The ²L terms of f⁹ with contact repulsion: a test of Hund's first rule by pair counting

Nine spin-½ fermions occupy the 14 states of one l = 3 shell, without spin–orbit coupling. With n_λ the number of pairs of orbital angular momentum λ,
H = 100 n₀ + 27 n₂ + 18 n₄ + 23 n₆,
scaled and rounded from a contact repulsion. Bound E, the lowest of the three ²L terms, and compare it with the term that Hund's rules pick.

Bounds are rounded outwards (lower ones down, upper ones up), and the distance to Hund's term up. Gaps and percentages come from the printed numbers.

Hund's term ⁶H occurs once and contains the determinant with m = 3, …, −3 up and m = 3, 2 down. That has n₀ = 2/7, n₁ = 27/7, n₂ = 10/7, n₃ = 9, n₄ = 18/7, n₅ = 106/7 and n₆ = 26/7, so E(⁶H) ≈ 198.86.

Minimizing ⟨H⟩ over mean n_λ ≥ 0, under conditions that every state obeys, bounds E from below. Of the 36 pairs, spin 1/2 makes Y = n₁ + n₃ + n₅ = S(S + 1)/2 + 3·9·7/8 = 24 triplets. L = 8 fixes X = 2 n₁ + 6 n₂ + 12 n₃ + 20 n₄ + 30 n₅ + 42 n₆ at 72 + 9·7·12 = 828. So E ≥ 216.0, at n₃ = 22/3, n₄ = 12 and n₅ = 50/3. The squares of the charge and spin multipoles of rank k ≤ 6 can't be negative: G_k = 9 + 2 Σ R_k n_λ ≥ 0 and G′_k = 27 + 2 (Σ_(λ odd) − 3 Σ_(λ even)) R_k n_λ ≥ 0, with the 6j symbol R_k = 7(−1)^λ{3 3 λ; 3 3 k}. The five holes form pairs too. In a channel of w = 2λ + 1 (singlet) or 3(2λ + 1) (triplet) states, reordering the operators counts h_λ = n_λ + w(1 − 2·9/14) ≥ 0 of them, so n₀ ≥ 2/7, n₁ ≥ 18/7, n₂ ≥ 10/7, n₃ ≥ 6, n₄ ≥ 18/7, n₅ ≥ 66/7 and n₆ ≥ 26/7. With v particles unpaired (the seniority), the quasi-spin Casimir gives n₀ = (9 − v)(7 − v)/28. The levels divide into 1 with v = 3 and 2 with v = 5, so n₀ ≤ 6/7.

Each step imposes the violated condition that raises the bound most. Only the closest runners-up are named, and bounds come from the unrounded minima.
1. G′₄ = 27 − (198 n₀ − 11 n₁ − 99 n₂ + 11 n₃ + 97 n₄ + 17 n₅ + 9 n₆)/33 is −19.3 there. Imposing G′₄ ≥ 0 gives E ≥ 240.9, at n₁ ≈ 8.64, n₄ ≈ 7.01, n₅ ≈ 15.36 and n₆ ≈ 4.99. In its place, n₀ ≥ 2/7 would give 239.4, n₆ ≥ 26/7 would give 234.5 and G₂ (which was −19) would give 232.3.
2. Imposing n₀ ≥ 2/7 gives E ≥ 265.9, at n₀ = 2/7, n₁ = 243/28, n₄ = 141/22, n₅ = 429/28 and n₆ ≈ 5.31. In its place, n₃ ≥ 6 would give 244.2, G₃ (which was −11) would give 243.9 and G′₃ (which was −9.0) would give 243.4.
3. Imposing n₃ ≥ 6 gives E ≥ 269.2, at n₀ = 2/7, n₁ ≈ 5.34, n₃ = 6, n₄ ≈ 5.75, n₅ ≈ 12.66 and n₆ ≈ 5.96. In its place, G₃ (which was −12) would give 269.1.
4. Imposing n₂ ≥ 10/7 gives E ≥ 270.2, at n₀ = 2/7, n₁ ≈ 2.76, n₂ = 10/7, n₃ = 6, n₄ ≈ 6.69, n₅ ≈ 15.24 and n₆ ≈ 3.60. In its place, G′₁ (which was −1.8) would give 269.3.
5. G₂ = 9 + (60 n₀ + 45 n₁ + 19 n₂ − 10 n₃ − 30 n₄ − 25 n₅ + 25 n₆)/30 is −3.77 there. Imposing G₂ ≥ 0 gives E ≥ 275.4, at n₀ = 2/7, n₁ = 25/7, n₂ = 10/7, n₃ = 6, n₄ = 436/77, n₅ = 101/7 and n₆ = 356/77. In its place, n₆ ≥ 26/7 would give 270.8.
Now all 19 hold. The linear program's multipliers give a certificate, in which no term after the first is negative in this sector. Using Σ n_λ = 36,
H = 21206/77 + (882/11) h₀ + (15/11) h₃ + (92/11) h₂ + (15/11) G₂ − (213/11) (Y − 24) + (5/44) (X − 828) ≥ 21206/77.

The best ²L vector in 9 determinants, with n_λ ≈ 0.29, 3.09, 1.69, 7.64, 4.51, 13.27, 5.52, gives E ≤ 282.3. Its excess of 6.9 over 275.4 comes from the certificate's terms (multiplier times value in the unrounded state), led by (15/11)·1.76 for G₂ (35%), (15/11)·1.64 for h₃ (32%) and (92/11)·0.263 for h₂ (32%). The other 1% is rounding. The linear program (3 ms) leaves a gap of 8.3% of 83.5, that vector's distance to ⁶H. For O cubic in the fermion operators, O†O + OO† ≥ 0 has no three-body part. These T1 and T2 conditions (90 ms) raise the bound to 279.7 (gap 3.1%).
So 80.8 ≤ E − E(⁶H) ≤ 83.5, with the lower bound from the run with T1 and T2, whose own certificate isn't printed. The ²L terms obey Hund's first rule, as the sum rules already show.

Lower and upper bounds on the lowest term of each of these types, measured from ⁶H:
term | how many | linear program | + T1, T2 | at most
²F | 7 | 71.9 | 75.1 | 78.4
²G | 6 | 71.9 | 75.8 | 80.2
²H | 7 | 71.9 | 76.7 | 79.7
²I | 5 | 73.0 | 77.9 | 82.1
²K | 5 | 74.6 | 79.2 | 82.2
²L | 3 | 76.5 | 80.8 | 83.5
²M | 2 | 78.5 | 82.5 | 84.9
²N | 1 | 80.8 | 84.6 | 89.4
²O | 1 | 83.7 | 87.5 | 88.0